Combining N-representability conditions on a budget: 6 electrons in 5 orbitals of the molecule BFH₂O (SMILES BOF) with its B–O bond stretched to 1.65 Å

The molecule BFH₂O (SMILES BOF), with its B–O bond stretched from 1.30 to 1.65 Å. Bond lengths in Å: O–F 1.46. We keep 6 electrons in 5 localized RHF/cc-pVDZ orbitals, and freeze the other 18. Filled in the mean field: 1 = σ(B–O), 2 = σ(O–F), 3 = p(O). Empty: 4 = σ*(O–F), 5 = σ*(B–O).

H = Σ h_pq E_pq + ½ Σ (pq|rs)(E_pq E_rs − δ_qr E_ps), where E_pq = a_p†a_q + b_p†b_q, and a and b annihilate up and down electrons. Our bounds are for this finite model, defined by these rounded integrals, with h_pq = h_qp, (pq|rs) = (qp|rs) = (rs|pq) and all others zero. All energies are in millihartree.
h11 = −3939, h22 = −3520, h33 = −3546, h44 = −3137, h55 = −2286, h12 = −199, h14 = −75, h15 = 644, h24 = −547, h25 = −47, h45 = −4
(11|11) = 826, (11|22) = 480, (11|33) = 663, (11|44) = 560, (11|55) = 575, (22|22) = 748, (22|33) = 506, (22|44) = 695, (22|55) = 349, (33|33) = 746, (33|44) = 590, (33|55) = 465, (44|44) = 723, (44|55) = 397, (55|55) = 520
(12|12) = 28, (13|13) = 73, (14|14) = 41, (15|15) = 137, (23|23) = 19, (24|24) = 238, (25|25) = 11, (34|34) = 28, (35|35) = 20, (45|45) = 16
(11|12) = 6, (11|14) = 5, (11|15) = −153, (11|24) = 165, (11|25) = −7, (11|45) = 14, (22|12) = 43, (22|14) = 36, (22|15) = −100, (22|24) = −74, (22|25) = 24, (22|45) = −8, (33|12) = 13, (33|14) = 6, (33|15) = −161, (33|24) = 172, (33|25) = 11, (33|45) = 21, (44|12) = 30, (44|14) = 22, (44|15) = −140, (44|24) = 16, (44|25) = 23, (44|45) = 6, (55|12) = −9, (55|14) = −6, (55|15) = −22, (55|24) = 97, (55|25) = −14, (55|45) = 11
(12|14) = 32, (12|15) = −13, (12|24) = 3, (12|25) = −7, (12|45) = −16, (13|23) = 10, (13|34) = 11, (13|35) = −24, (14|15) = −5, (14|25) = −11, (14|45) = −22, (15|24) = −65, (15|25) = −13, (15|45) = −9, (23|34) = 22, (23|35) = −2, (24|25) = −9, (24|45) = 18, (25|45) = 9, (34|35) = −3

What is the best lower bound on the energy E of the lowest singlet that we can find, if the conditions that we add to P, Q and G may cost 1000 in all? The variational 2-RDM (two-electron reduced density matrix) lower bound, or bootstrap, is a semidefinite program. Its unknowns are the one- and two-body moments (expectation values), and it minimizes ⟨H⟩ under conditions that the true state meets. The moments that it finds, the minimizer, need not be those of any state. They can be taken real, and averaged over spin rotations and the changes of orbitals' signs that leave H unchanged. We start with the sum rules ⟨N⟩ = 6, ⟨E_pq N⟩ = 6⟨E_pq⟩ and ⟨S²⟩ = 0, and with ⟨O†O⟩ ≥ 0 for every O that removes two electrons (the P condition), adds two (Q) or moves one (G).

For orbital 1, say, n1 = E11, m1 = 2 − n1, S1 is its spin, and z1, s1 and d1 project on zero, single and double occupation. A configuration lists the number of electrons in each orbital. The upper bound comes from a trial state, here the lowest singlet eigenvector, at −13394.432. Its main configurations, with their weights rounded down, are 22200 95.8%, 20220 2.8%, 02202 0.55%, 11211 0.28%, 21210 0.08%, 22020 0.07%. Numbers are computed in floating point unless they are called proved. Proved bounds are rounded outwards. Unproved energies and gains can be off by 1 in their last digit, as we round them so that they add up. Working uses the printed numbers, an expectation value given without working uses the unrounded moments, and a 0 may be a small number rounded.

P, Q and G give −13396.585, which leaves a gap of 2.153. We show a few of the moments, rounded, in units of 10⁻⁴. We mostly pick ones that differ a lot from the trial state's, or that a test below depends on.
moment | meaning | trial state | minimizer
d4 | σ*(O–F) doubly occupied | 303 | 315
z1 | σ(B–O) empty | 63 | 72
m2n5 | holes in σ(O–F) times electrons in σ*(B–O) | 55 | 144
n4n5 | electrons in σ*(O–F) times electrons in σ*(B–O) | 45 | 153
S1·S2 | spin correlation of σ(B–O) and σ(O–F) | −15 | −22
S1·S4 | spin correlation of σ(B–O) and σ*(O–F) | 6 | 17
E41E52 | electrons from σ(B–O) to σ*(O–F) and from σ(O–F) to σ*(B–O) | −182 | −4
Against the trial state, the minimizer changes the terms of H that move no electrons by +2.85. Among the others, it saves most on moving two electrons from σ(B–O) and σ(O–F) to σ*(O–F) and σ*(B–O) (−1.71), then a pair from σ(B–O) to σ*(B–O) (−1.13), then a pair from σ(O–F) to σ*(O–F) (−1.09).
With K = n4 + n5 electrons excited, ⟨K(K − 1)⟩/⟨K⟩ would be 1 for double excitations alone. It is 1.01 in the trial state and 1.27 in the minimizer, whose excitations come in larger bunches.

Erdahl's T1 condition is ⟨O†O + OO†⟩ ≥ 0 for any sum O of products of three annihilators. The three-body terms cancel. T2 is like T1, but for products of a creator followed by two annihilators. The negative eigenvalues of the whole T1 matrix, over spin orbitals, add up to −273 in those units, with most weight on products of the orbitals 245 (15%), 125 (11%), 145 (11%) and 124 (10%). Those of T2 add up to −1837, led by 4†25 (6%), 2†15 (6%), 5†24 (6%) and 2†14 (5%).

To find the numbered tests, we scan thousands of simple inequalities at the minimizer, and pick a few that it breaks, favouring short ones with a large estimated gain.

(1) The spin of σ(B–O) can't pair fully with σ(O–F) and σ*(B–O) at once. They have spin j ≤ 1, and its product with a spin ½ is at least −(j + 1)/2. So S1·(S2 + S5) ≥ −s1.
⟨s1 + S1·S2 + S1·S5⟩ = 37 + (−22) + (−25) = −10, which is impossible. The trial state gives 4.6. Mixing in 10/14.6 ≈ 68% of the trial state would repair it, so alone it can close at most that much of the gap.

(2) The spin of σ*(O–F) can couple to σ(B–O) only while that holds one electron, and S1·S4 is −¾ in a singlet and ¼ in a triplet. So S1·S4 ≤ ¼ s1.
⟨¼ s1 − S1·S4⟩ = ¼(37) − 17 = −7.75, which is impossible. The trial state gives 4.6.

(3) The spin of σ(B–O) can couple to σ*(O–F) only while that holds one electron. So S1·S4 ≤ ¼ s4.
⟨¼ s4 − S1·S4⟩ = ¼(35) − 17 = −8.25, which is impossible. The trial state gives 4.2.

(4) W = 2 S1·S5 + S1·S2 vanishes unless σ(B–O) has an unpaired electron. If only orbital 5 has one too, W ≥ −3/2, and if only 2 has, W ≥ −¾. If both have, W is ¾ in the quartet and −¾ ± ½√3 in the doublets. So, rounding down, W ≥ −(13/8) s1.
⟨(13/8) s1 + 2 S1·S5 + S1·S2⟩ = (13/8)(37) + 2(−25) + (−22) ≈ −11.9, which is impossible. The trial state gives 8.

T2′ extends T2 by letting each of its two squares add its own single annihilators, on any of the same orbitals, to O. Braces limit O to some orbitals. Three sets in braces give the orbitals for each of O's three factors. We can ask that a few orbitals have a positive reduced density matrix, with only the electron numbers and spins that the other orbitals can complete. Its higher moments are new unknowns, shared with any other condition on those orbitals.
A condition's cost is its number of Lagrange multipliers: one for an equation or inequality, and r(r + 1)/2 for each spin block with r rows, which makes 1000 for P, Q and G. Its least eigenvalue is that of its matrix at the current minimizer, in the moments' units, with a row for each distinct product of operators. Its gain is the rise in the bound when we add it and solve again. A density matrix has a row for each allowed state. Higher moments are chosen to make the least eigenvalue as large as possible, even where kept conditions share them.
These are the candidates, each tried on its own. Some come from the tests. The others are of types drawn at random, with any orbitals picked from many choices for a large estimated gain, at this minimizer or at the one with another candidate added.
condition | cost | least eigenvalue | gain
(a) (1) alone | 1 | – | 0.110
(b) (3) for every choice of orbitals | 20 | – | 0.123
(c) density matrix of {1,2,4} | 91 | −2.2 | 0.615
(d) T1 on {1,2,3,4} | 220 | −10 | 0.310
(e) T1 on {1,2,3,5} | 220 | −9.1 | 0.198
(f) density matrices of {1,2,3}, {1,3,4} and {1,3,5} | 273 | −1.7 | 0.259
(g) density matrix of {1,2,4,5} | 475 | −2.8 | 2.143
(h) T2′ on {1,2,4}†{1,2}{4,5} | 606 | −31 | 1.020

Do the gains add? We try some pairs.
conditions | cost | sum of their gains | gain together
(a) and (c) | 92 | 0.725 | 0.616
(a) and (d) | 221 | 0.420 | 0.427
(a) and (h) | 607 | 1.130 | 1.020
(b) and (g) | 495 | 2.266 | 2.143
(c) and (e) | 311 | 0.813 | 0.734
(c) and (f) | 364 | 0.874 | 0.907
(d) and (e) | 440 | 0.508 | 0.518
(d) and (f) | 493 | 0.569 | 0.660
(e) and (g) | 695 | 2.341 | 2.143
(f) and (g) | 748 | 2.402 | 2.143
(f) and (h) | 879 | 1.279 | 1.100
(g) and (h) | 1081 | 3.163 | 2.143
Of these pairs, (g) and (h) overlap most, by 1.020. (d) and (f) help each other most, by 0.091.

These are all the combinations that fit the budget and leave no room for another candidate.
conditions | cost | sum of their gains | gain together
(a), (b), (c), (d), (e) and (f) | 825 | 1.615 | 1.061
(a), (b), (c), (d) and (g) | 807 | 3.301 | 2.143
(a), (b), (c), (d) and (h) | 938 | 2.178 | 1.332
(a), (b), (c), (e) and (g) | 807 | 3.189 | 2.143
(a), (b), (c), (e) and (h) | 938 | 2.066 | 1.217
(a), (b), (c), (f) and (g) | 860 | 3.250 | 2.143
(a), (b), (c), (f) and (h) | 991 | 2.127 | 1.313
(a), (b), (d), (e) and (g) | 936 | 2.884 | 2.143
(a), (b), (d), (f) and (g) | 989 | 2.945 | 2.143
(a), (b), (e), (f) and (g) | 989 | 2.833 | 2.143
We keep (a), (b), (c), (d) and (g). Adding up the separate gains would have made the same choice.

The gap is now 0.010.

Leaving out each addition in turn would lose 0.000, 0.000, 0.000, 0.000 and 1.277. So T1 on {1,2,3,4}, for one, could now be dropped. For comparison, P, Q and G would leave 0.405 with all of T1 at a cost of 875, or 0.009 with all of T2′ at a cost of 10455.

For the conditions that we kept, the Lagrange multipliers write H as a constant plus terms with nonnegative expectation values (a sum-of-squares certificate, too long to print). Rounding them and the trial state, checking in exact arithmetic and rounding the result outwards proves −13394.443 ≤ E ≤ −13394.432.
Evaluating the certificate in the trial state shows where the remaining gap is, rounded so as to add up: 0.005 in P, 0.002 in Q, 0.001 in G, 0.001 in the density matrix of {1,2,4} and 0.001 in the density matrix of {1,2,4,5}. The other conditions have under 0.001 each.